Which rows of the Q and G conditions a lower bound can do without

Example 1: methylenephosphorane with its C–P bond stretched to 2.00 Å, in 6-31G

Methylenephosphorane (CH₅P, SMILES C=[PH3]), with its C–P bond stretched from 1.69 to 2.00 Å. Its nuclei are fixed at these points, in Å:
C −1.426 0.124 0
P 0.568 −0.025 0
H3 −1.847 −0.321 −0.899
H4 −1.847 −0.321 0.899
H5 1.089 0.67 −1.072
H6 1.546 −1.064 0
H7 1.089 0.67 1.072
We keep 14 electrons in 26 localized RHF/6-31G orbitals, and freeze 12 core electrons. Filled in Hartree–Fock: 1 = sp(C), 2 = σ(C–P), 3 = σ(C–H3), 4 = σ(C–H4), 5 = σ(P–H5), 6 = σ(P–H6), 7 = σ(P–H7). Empty: 8 = σ*(C–P), 9 = σ*(C–H3), 10 = σ*(C–H4), 11 = σ*(P–H5), 12 = σ*(P–H6), 13 = σ*(P–H7). Outer (empty, and beyond the valence shells): 14–17 = s, px, py, pz on C; 18–21 = s, px, py, pz on P; 22 = s on H3; 23 = s on H4; 24 = s on H5; 25 = s on H6; 26 = s on H7.

H is the Hamiltonian in these orbitals, defined by its integrals rounded to doubles, and E₀ is its lowest singlet energy, in this finite basis and not the continuum. Energies are in millihartree, measured from the Hartree–Fock energy, rounded to −381.27913 hartree. Hartree–Fock means the solution that our iterations reach, which need not be the lowest. Bounds are proved, rounding errors included, and other numbers are only computed. The bounds are rounded outwards, and the windows between them come from the printed numbers, as do percentages. A solve can stop short of its optimum, usually by under 0.1 millihartree, so two solves of the same program can differ slightly.

A lower bound L comes from a semidefinite program that writes H − L as a sum of squares, plus terms that vanish at this electron number and spin. The P, Q and G conditions supply the squares O†O in which O is a sum of terms a_p a_q (P), of terms a†_p a†_q (Q), or of terms a†_p a_q and a constant (G). The dual program minimizes the energy over one- and two-electron density matrices that give the vanishing terms a zero mean and no allowed square a negative one. No real state need have these relaxed density matrices. A square's mean is a quadratic form in its coefficients, so each condition says that this form's matrix has no negative eigenvalue. To write it, we normal-order the terms with respect to Hartree–Fock, and count distinct products of spin-orbital operators as orthonormal.

An upper bound comes from a trial state, for which we try two or more choices of orbitals and starting point, suggested by a rough solve of a larger program that also has squares of cubic operators, and keep the most promising. Apart from the bound, we compute the state's second-order perturbation correction, from a random sample of its terms if there are too many to sum.

A selected-CI trial state of about 1.5 million determinants in localized orbitals gives E₀ ≤ −198.0, and second-order perturbation theory would lower its energy by 1.2. P, Q and G give E₀ ≥ −269.4, so the window between the bounds is 71.4 wide.

Each of P, Q and G splits into blocks by the spin of O, with a row for each of its orthonormal two-operator terms. The table describes an optimal certificate. A block's weight is the sum of its squared coefficients, its rank counts the orthogonal squares that weigh over 1 millihartree, and its slack is the mean of its squares in the trial state. A spin multiplet of squares counts once in the rank, and in full in the weight.
block | rows | rank | weight | slack
singlet P | 351 | 187 | 14000 | 7.4
triplet P | 325 | 136 | 20000 | 5.2
singlet Q | 351 | 17 | 1700 | 5.7
triplet Q | 325 | 2 | 280 | 1.3
singlet G | 676 | 137 | 22000 | 37.2
triplet G | 676 | 81 | 13000 | 14.5

We now remove rows from Q and G, to make the program smaller. We sort the orbitals into classes: f = 1–7 (filled); e = 8–13 (empty valence); o = 14–26 (outer). The rows f†o of G are the terms a†_p a_q with p in f and q in o, the rows f†o† of Q are the terms a†_p a†_q, and ∗ is any orbital. Each round tries several removals, solves each roughly to find its loss, and keeps the one that loses least per row. We then solve that one accurately, so its bound can differ a little from what the loss suggests. Before solving, we find the rows' weight in the present certificate, and their deletion cost: the mean that the squares would have at the relaxed density matrices, where they now vanish, if we just deleted those terms.

A round's candidates are all such sets of rows, each within one block, that hold over 3.5% of the rows left in Q and G, counting as one any that would remove the same pairs of orbitals from the same block. With P, Q and G alone, we pass over any candidate that has 30% or more of the weight that Q and G began with. If we have more than eight to choose from, we try the four with the lowest value of (deletion cost + 0.01 × weight + 0.3)/rows^1.5, and four others at random. We leave out of the tables any whose solve doesn't converge. We stop after 11 rounds, or sooner if our losses reach half the window of P, Q and G, or if a round has fewer than four removals to compare.

Round 1, with 2028 rows of Q and G. We try 8 of the 38 candidates.
removal | rows | weight | deletion cost
(a) ∗†∗† from singlet Q | 351 | 1700 | 0.00
(b) f†∗† from triplet Q | 154 | 280 | 0.11
(c) e†o† from triplet Q | 78 | 0.0 | 0.04
(d) o†o† from triplet Q | 78 | 0.0 | 0.00
(e) o†∗† from triplet Q | 247 | 5.7 | 0.14
(f) ∗†∗† from triplet Q | 325 | 280 | 0.00
(g) e†o from singlet G | 78 | 2100 | 6.8
(h) o†f from singlet G | 91 | 43 | 41.8
Losses (here and below, from the unrounded bounds), smallest first: (d) 0.00, (c) 0.03, (e) 0.13, (b) 0.48, (f) 0.48, (a) 11.1, (g) 31.7, (h) 148.
We remove (d), which leaves E₀ ≥ −269.4, a window of 71.4.

Round 2, with 1950 rows of Q and G. We try 8 of the 37 candidates.
removal | rows | weight | deletion cost
(a) f†o† from triplet Q | 91 | 5.6 | 0.11
(b) e†o† from triplet Q | 78 | 0.0 | 0.04
(c) o†∗† from triplet Q | 169 | 5.6 | 0.14
(d) ∗†∗† from triplet Q | 247 | 280 | 0.00
(e) e†∗ from singlet G | 156 | 3800 | 165
(f) e†∗ from triplet G | 156 | 2300 | 36.6
(g) o†o from triplet G | 169 | 1200 | 1.8
(h) o†∗ from triplet G | 338 | 1300 | 11.2
Losses, smallest first: (b) 0.03, (a) 0.11, (c) 0.13, (d) 0.49, (g) 2.6, (h) 13.9, (f) 27.3, (e) 2520.
We remove (b), which leaves E₀ ≥ −269.5, a window of 71.5.

Round 3, with 1872 rows of Q and G. We try 8 of the 34 candidates.
removal | rows | weight | deletion cost
(a) f†o† from singlet Q | 91 | 9.8 | 0.32
(b) e†o† from singlet Q | 78 | 2.4 | 2.3
(c) e†∗† from singlet Q | 141 | 110 | 26.9
(d) o†∗† from singlet Q | 260 | 15 | 5.9
(e) f†o† from triplet Q | 91 | 4.9 | 0.10
(f) ∗†∗† from triplet Q | 169 | 270 | 0.00
(g) e†∗ from singlet G | 156 | 3800 | 165
(h) f†o from triplet G | 91 | 5800 | 9.6
Losses, smallest first: (e) 0.10, (f) 0.45, (a) 0.57, (b) 2.6, (d) 5.3, (h) 5.9, (c) 10.9, (g) 2550.
We remove (e), which leaves E₀ ≥ −269.6, a window of 71.6.

Round 4, with 1781 rows of Q and G. We try 8 of the 33 candidates.
removal | rows | weight | deletion cost
(a) f†o† from singlet Q | 91 | 9.9 | 0.33
(b) e†∗† from singlet Q | 141 | 120 | 27.1
(c) o†∗† from singlet Q | 260 | 16 | 5.9
(d) ∗†∗† from singlet Q | 351 | 1700 | 0.00
(e) ∗†∗† from triplet Q | 78 | 220 | 0.00
(f) ∗†e from singlet G | 156 | 5900 | 143
(g) o†f from triplet G | 91 | 8.6 | 8.3
(h) ∗†f from triplet G | 182 | 1600 | 45.3
Losses, smallest first: (e) 0.35, (a) 0.57, (g) 3.9, (c) 5.3, (b) 11.0, (d) 11.2, (h) 32.8, (f) 2490.
We remove (e), which leaves E₀ ≥ −269.9, a window of 71.9.

Round 5, with 1703 rows of Q and G. We try 8 of the 31 candidates.
removal | rows | weight | deletion cost
(a) f†o† from singlet Q | 91 | 11 | 0.35
(b) e†o† from singlet Q | 78 | 2.4 | 2.4
(c) o†∗† from singlet Q | 260 | 16 | 6.0
(d) ∗†∗† from singlet Q | 351 | 1700 | 0.00
(e) f†o from singlet G | 91 | 8700 | 32.0
(f) o†o from singlet G | 169 | 2000 | 8.6
(g) e†o from triplet G | 78 | 1700 | 4.4
(h) o†∗ from triplet G | 338 | 1400 | 11.1
Losses, smallest first: (a) 0.59, (b) 2.7, (g) 3.9, (c) 5.5, (d) 12.1, (h) 14.0, (e) 222, (f) 274.
We remove (a), which leaves E₀ ≥ −270.5, a window of 72.5.

Round 6, with 1612 rows of Q and G. We try 8 of the 30 candidates.
removal | rows | weight | deletion cost
(a) e†o† from singlet Q | 78 | 2.4 | 2.3
(b) o†o† from singlet Q | 91 | 3.1 | 3.1
(c) o†∗† from singlet Q | 169 | 5.5 | 5.4
(d) ∗†∗† from singlet Q | 260 | 1600 | 0.00
(e) o†f from singlet G | 91 | 43 | 41.3
(f) ∗†e from singlet G | 156 | 5900 | 146
(g) e†o from triplet G | 78 | 1800 | 4.5
(h) o†f from triplet G | 91 | 8.6 | 8.3
Losses, smallest first: (a) 2.7, (b) 3.1, (g) 3.9, (h) 4.0, (c) 4.9, (d) 11.5, (e) 149, (f) 2680.
We remove (c), which leaves E₀ ≥ −275.4, a window of 77.4.

Round 7, with 1443 rows of Q and G. We try 8 of the 27 candidates.
removal | rows | weight | deletion cost
(a) f†∗† from singlet Q | 70 | 730 | 14.1
(b) ∗†∗† from singlet Q | 91 | 750 | 0.00
(c) o†f from singlet G | 91 | 45 | 43.5
(d) o†o from singlet G | 169 | 2200 | 9.7
(e) e†o from triplet G | 78 | 2000 | 5.3
(f) o†e from triplet G | 78 | 120 | 2.9
(g) o†o from triplet G | 169 | 1500 | 2.2
(h) o†∗ from triplet G | 338 | 1600 | 13.4
Losses, smallest first: (f) 1.6, (g) 2.9, (e) 4.4, (a) 6.6, (b) 6.6, (h) 18.0, (c) 152, (d) 321.
We remove (g), which leaves E₀ ≥ −278.3, a window of 80.3.

Round 8, with 1274 rows of Q and G. We try 8 of the 28 candidates.
removal | rows | weight | deletion cost
(a) e†∗† from singlet Q | 63 | 79 | 13.8
(b) ∗†∗† from singlet Q | 91 | 690 | 0.00
(c) o†e from singlet G | 78 | 170 | 5.0
(d) o†∗ from singlet G | 338 | 2200 | 59.1
(e) o†e from triplet G | 78 | 67 | 1.6
(f) o†∗ from triplet G | 169 | 80 | 13.9
(g) ∗†f from triplet G | 182 | 1400 | 57.4
(h) ∗†e from triplet G | 156 | 2800 | 42.6
Losses, smallest first: (e) 1.6, (a) 6.2, (b) 6.5, (f) 15.1, (c) 17.4, (h) 35.4, (g) 46.4, (d) 995.
We remove (e), which leaves E₀ ≥ −279.9, a window of 81.9.

Round 9, with 1196 rows of Q and G. We try 8 of the 31 candidates.
removal | rows | weight | deletion cost
(a) f†e† from singlet Q | 42 | 66 | 0.89
(b) ∗†∗† from singlet Q | 91 | 690 | 0.00
(c) f†f from singlet G | 49 | 3300 | 72.7
(d) e†o from singlet G | 78 | 2400 | 8.6
(e) o†e from singlet G | 78 | 180 | 5.1
(f) o†o from singlet G | 169 | 1900 | 9.3
(g) f†e from triplet G | 42 | 2300 | 38.8
(h) o†f from triplet G | 91 | 13 | 12.7
Losses, smallest first: (a) 2.1, (b) 6.5, (h) 13.6, (g) 16.9, (e) 17.7, (d) 35.0, (f) 617, (c) 3110.
We remove (a), which leaves E₀ ≥ −281.9, a window of 83.9.

Round 10, with 1154 rows of Q and G. We try 8 of the 28 candidates.
removal | rows | weight | deletion cost
(a) ∗†∗† from singlet Q | 49 | 480 | 0.00
(b) f†e from singlet G | 42 | 4600 | 116
(c) o†e from singlet G | 78 | 180 | 5.3
(d) o†o from singlet G | 169 | 1900 | 9.4
(e) o†∗ from singlet G | 338 | 2100 | 59.6
(f) ∗†f from triplet G | 182 | 1300 | 59.3
(g) ∗†e from triplet G | 78 | 2800 | 43.8
(h) ∗†o from triplet G | 169 | 8200 | 16.3
Losses, smallest first: (a) 4.5, (c) 17.7, (h) 27.2, (g) 38.1, (f) 54.7, (d) 615, (b) 697, (e) 1100.
We remove (a), which leaves E₀ ≥ −286.4, a window of 88.4.

Round 11, with 1105 rows of Q and G. We try 8 of the 27 candidates.
removal | rows | weight | deletion cost
(a) o†f from singlet G | 91 | 46 | 44.1
(b) o†e from singlet G | 78 | 160 | 5.2
(c) o†o from singlet G | 169 | 1900 | 9.2
(d) o†∗ from singlet G | 338 | 2100 | 57.7
(e) ∗†e from singlet G | 156 | 6700 | 179
(f) f†o from triplet G | 91 | 7400 | 13.8
(g) e†f from triplet G | 42 | 47 | 44.8
(h) o†f from triplet G | 91 | 13 | 12.6
Losses, smallest first: (h) 13.6, (b) 16.7, (f) 19.5, (g) 19.7, (a) 156, (c) 610, (d) 1090, (e) 3040.
We remove (h), which leaves E₀ ≥ −300.0, a window of 102.0.

In all, removing 50% of the rows of Q and G has taken the window from 71.4 to 102.0.

Example 2: [3]dendralene with its C3–C5–C6–H13 dihedral at 30°, in the valence orbitals of 6-31G

The definitions and methods carry over from above, with every symbol now referring to this example.

[3]dendralene (C₆H₈, SMILES C=CC(=C)C=C, with its heavy atoms numbered from the left), turned about its C5–C6 bond so that the dihedral C3–C5–C6–H13 is 30° (from 1°). Its nuclei are fixed at these points, in Å:
C1 0.679 −1.322 −1.334
C2 0.081 −1.26 −0.153
C3 −0.031 −0.061 0.679
C4 −0.092 −0.181 2.011
C5 −0.077 1.267 0.067
C6 −0.567 1.543 −1.134
H7 1.129 −0.458 −1.794
H8 0.757 −2.248 −1.878
H9 −0.317 −2.164 0.293
H10 −0.149 0.68 2.655
H11 −0.086 −1.142 2.495
H12 0.272 2.075 0.7
H13 −1.367 0.969 −1.571
H14 −0.195 2.368 −1.718
We keep 32 electrons in 32 localized RHF/6-31G valence orbitals, freeze 12 core electrons and leave out everything beyond the span of the intrinsic atomic orbitals (built on a minimal ANO-RCC basis). Filled in Hartree–Fock: 1 = σ(C1–C2), 2 = π(C1–C2), 3 = σ(C1–H7), 4 = σ(C1–H8), 5 = σ(C2–C3), 6 = σ(C2–H9), 7 = σ(C3–C4), 8 = π(C3–C4), 9 = σ(C3–C5), 10 = σ(C4–H10), 11 = σ(C4–H11), 12 = σ(C5–C6), 13 = π(C5–C6), 14 = σ(C5–H12), 15 = σ(C6–H13), 16 = σ(C6–H14). Empty: 17 = σ*(C1–C2), 18 = π*(C1–C2), 19 = σ*(C1–H7), 20 = σ*(C1–H8), 21 = σ*(C2–C3), 22 = σ*(C2–H9), 23 = σ*(C3–C4), 24 = π*(C3–C4), 25 = σ*(C3–C5), 26 = σ*(C4–H10), 27 = σ*(C4–H11), 28 = σ*(C5–C6), 29 = π*(C5–C6), 30 = σ*(C5–H12), 31 = σ*(C6–H13), 32 = σ*(C6–H14).

Energies are in millihartree, measured from the Hartree–Fock energy, rounded to −231.68934 hartree.

A selected-CI trial state of about 500,000 determinants in localized orbitals gives E₀ ≤ −405.7, and second-order perturbation theory would lower its energy by 7.4. P, Q and G give E₀ ≥ −575.8, so the window between the bounds is 170.1 wide.

The table describes an optimal certificate.
block | rows | rank | weight | slack
singlet P | 528 | 76 | 2300 | 7.3
triplet P | 496 | 31 | 6100 | 9.1
singlet Q | 528 | 81 | 4100 | 14.2
triplet Q | 496 | 24 | 1900 | 5.7
singlet G | 1024 | 217 | 37000 | 103.3
triplet G | 1024 | 113 | 12000 | 30.5

We now remove rows from Q and G, to make the program smaller. We sort the orbitals into classes: c = 2, 8, 13, 18, 24, 29 (most correlated, with an occupation in the trial state more than 0.06 from Hartree–Fock's); f = 1, 3–7, 9–12, 14–16 (other filled); e = 17, 19–23, 25–28, 30–32 (other empty). The rows c†e of G are the terms a†_p a_q with p in c and q in e, the rows c†e† of Q are the terms a†_p a†_q, and ∗ is any orbital.

Round 1, with 3072 rows of Q and G. We try 8 of the 32 candidates.
removal | rows | weight | deletion cost
(a) f†e† from singlet Q | 169 | 280 | 0.47
(b) f†∗† from triplet Q | 325 | 1600 | 3.3
(c) e†∗† from triplet Q | 325 | 1200 | 3.1
(d) ∗†∗† from triplet Q | 496 | 1900 | 0.00
(e) f†e from singlet G | 169 | 14000 | 237
(f) f†f from triplet G | 169 | 3000 | 6.7
(g) e†f from triplet G | 169 | 66 | 65.1
(h) ∗†∗ from triplet G | 1024 | 12000 | 0.00
Losses (here and below, from the unrounded bounds), smallest first: (d) 1.4, (b) 1.4, (c) 1.4, (a) 1.5, (f) 21.9, (g) 43.3, (h) 121, (e) 2040.
We remove (d), which leaves E₀ ≥ −577.1, a window of 171.4.

Round 2, with 2576 rows of Q and G. We try 8 of the 29 candidates.
removal | rows | weight | deletion cost
(a) c†∗† from singlet Q | 177 | 790 | 5.5
(b) f†e† from singlet Q | 169 | 290 | 0.54
(c) e†∗† from singlet Q | 338 | 350 | 46.9
(d) ∗†∗† from singlet Q | 528 | 4300 | 0.00
(e) c†∗ from singlet G | 192 | 5000 | 89.9
(f) e†∗ from singlet G | 416 | 8500 | 406
(g) ∗†f from singlet G | 416 | 8500 | 414
(h) ∗†∗ from triplet G | 1024 | 12000 | 0.00
Losses, smallest first: (b) 1.7, (a) 17.7, (c) 21.2, (d) 26.0, (h) 187, (e) 8010, (f) 18200, (g) 18900.
We remove (b), which leaves E₀ ≥ −578.8, a window of 173.1.

Round 3, with 2407 rows of Q and G. We try 8 of the 28 candidates.
removal | rows | weight | deletion cost
(a) c†∗† from singlet Q | 177 | 700 | 5.2
(b) f†∗† from singlet Q | 169 | 3500 | 47.6
(c) ∗†∗† from singlet Q | 359 | 3700 | 0.00
(d) f†∗ from triplet G | 416 | 9000 | 83.4
(e) e†f from triplet G | 169 | 67 | 65.9
(f) e†e from triplet G | 169 | 2100 | 6.9
(g) ∗†c from triplet G | 192 | 1300 | 17.6
(h) ∗†∗ from triplet G | 1024 | 13000 | 0.00
Losses, smallest first: (a) 16.9, (f) 23.7, (b) 24.1, (c) 24.2, (e) 44.0, (g) 59.8, (d) 157, (h) 206.
We remove (c), which leaves E₀ ≥ −603.1, a window of 197.4.

Round 4, with 2048 rows of Q and G. We try 8 of the 30 candidates.
removal | rows | weight | deletion cost
(a) f†c from singlet G | 78 | 2900 | 35.6
(b) f†f from singlet G | 169 | 9200 | 172
(c) ∗†c from singlet G | 192 | 5600 | 98.3
(d) c†∗ from triplet G | 192 | 1600 | 18.5
(e) f†f from triplet G | 169 | 2400 | 8.3
(f) e†c from triplet G | 78 | 57 | 6.3
(g) ∗†c from triplet G | 192 | 1700 | 18.5
(h) ∗†∗ from triplet G | 1024 | 15000 | 0.00
Losses, smallest first: (f) 7.9, (e) 60.1, (g) 82.8, (d) 93.6, (a) 195, (h) 273, (c) 12500, (b) 24100.
We remove (f), which leaves E₀ ≥ −611.0, a window of 205.3.

Round 5, with 1970 rows of Q and G. We try 8 of the 29 candidates.
removal | rows | weight | deletion cost
(a) c†f from singlet G | 78 | 410 | 45.2
(b) c†∗ from singlet G | 192 | 5700 | 110
(c) f†c from singlet G | 78 | 2900 | 35.7
(d) c†f from triplet G | 78 | 48 | 9.1
(e) c†∗ from triplet G | 192 | 1300 | 16.9
(f) ∗†c from triplet G | 114 | 1400 | 16.2
(g) ∗†f from triplet G | 416 | 2500 | 92.2
(h) ∗†∗ from triplet G | 946 | 14000 | 0.00
Losses, smallest first: (d) 6.5, (f) 74.9, (e) 88.5, (a) 119, (g) 140, (c) 202, (h) 265, (b) 13000.
We remove (d), which leaves E₀ ≥ −617.5, a window of 211.8.

Round 6, with 1892 rows of Q and G. We try 8 of the 28 candidates.
removal | rows | weight | deletion cost
(a) c†e from singlet G | 78 | 2600 | 25.5
(b) c†e from triplet G | 78 | 310 | 1.9
(c) c†∗ from triplet G | 114 | 930 | 14.5
(d) f†c from triplet G | 78 | 320 | 2.0
(e) f†f from triplet G | 169 | 2500 | 10.1
(f) f†e from triplet G | 169 | 6200 | 80.6
(g) e†∗ from triplet G | 338 | 3600 | 83.5
(h) ∗†∗ from triplet G | 868 | 14000 | 0.00
Losses, smallest first: (b) 4.7, (d) 6.8, (f) 52.1, (e) 68.4, (a) 78.3, (c) 82.0, (g) 181, (h) 258.
We remove (b), which leaves E₀ ≥ −622.2, a window of 216.5.

Round 7, with 1814 rows of Q and G. We try 8 of the 26 candidates.
removal | rows | weight | deletion cost
(a) c†e from singlet G | 78 | 2700 | 26.5
(b) c†∗ from singlet G | 192 | 5600 | 123
(c) e†e from singlet G | 169 | 8500 | 173
(d) f†c from triplet G | 78 | 220 | 1.3
(e) f†f from triplet G | 169 | 2500 | 9.6
(f) e†e from triplet G | 169 | 3500 | 10.0
(g) ∗†f from triplet G | 338 | 2600 | 84.2
(h) ∗†∗ from triplet G | 790 | 13000 | 0.00
Losses, smallest first: (d) 5.7, (f) 45.8, (e) 67.1, (a) 103, (g) 132, (h) 253, (c) 20000, (b) 20200.
We remove (d), which leaves E₀ ≥ −627.9, a window of 222.2.

Round 8, with 1736 rows of Q and G. We try 8 of the 24 candidates.
removal | rows | weight | deletion cost
(a) c†e from singlet G | 78 | 2700 | 26.5
(b) f†f from triplet G | 169 | 2500 | 9.2
(c) f†∗ from triplet G | 338 | 9000 | 93.0
(d) e†f from triplet G | 169 | 78 | 76.3
(e) e†∗ from triplet G | 338 | 3500 | 84.9
(f) ∗†f from triplet G | 338 | 2600 | 84.9
(g) ∗†e from triplet G | 338 | 9900 | 93.2
(h) ∗†∗ from triplet G | 712 | 13000 | 0.00
Losses, smallest first: (d) 48.5, (b) 66.9, (a) 122, (f) 135, (c) 151, (e) 182, (g) 207, (h) 248.
We remove (d), which leaves E₀ ≥ −676.4, a window of 270.7.

In all, removing 49% of the rows of Q and G has taken the window from 170.1 to 270.7.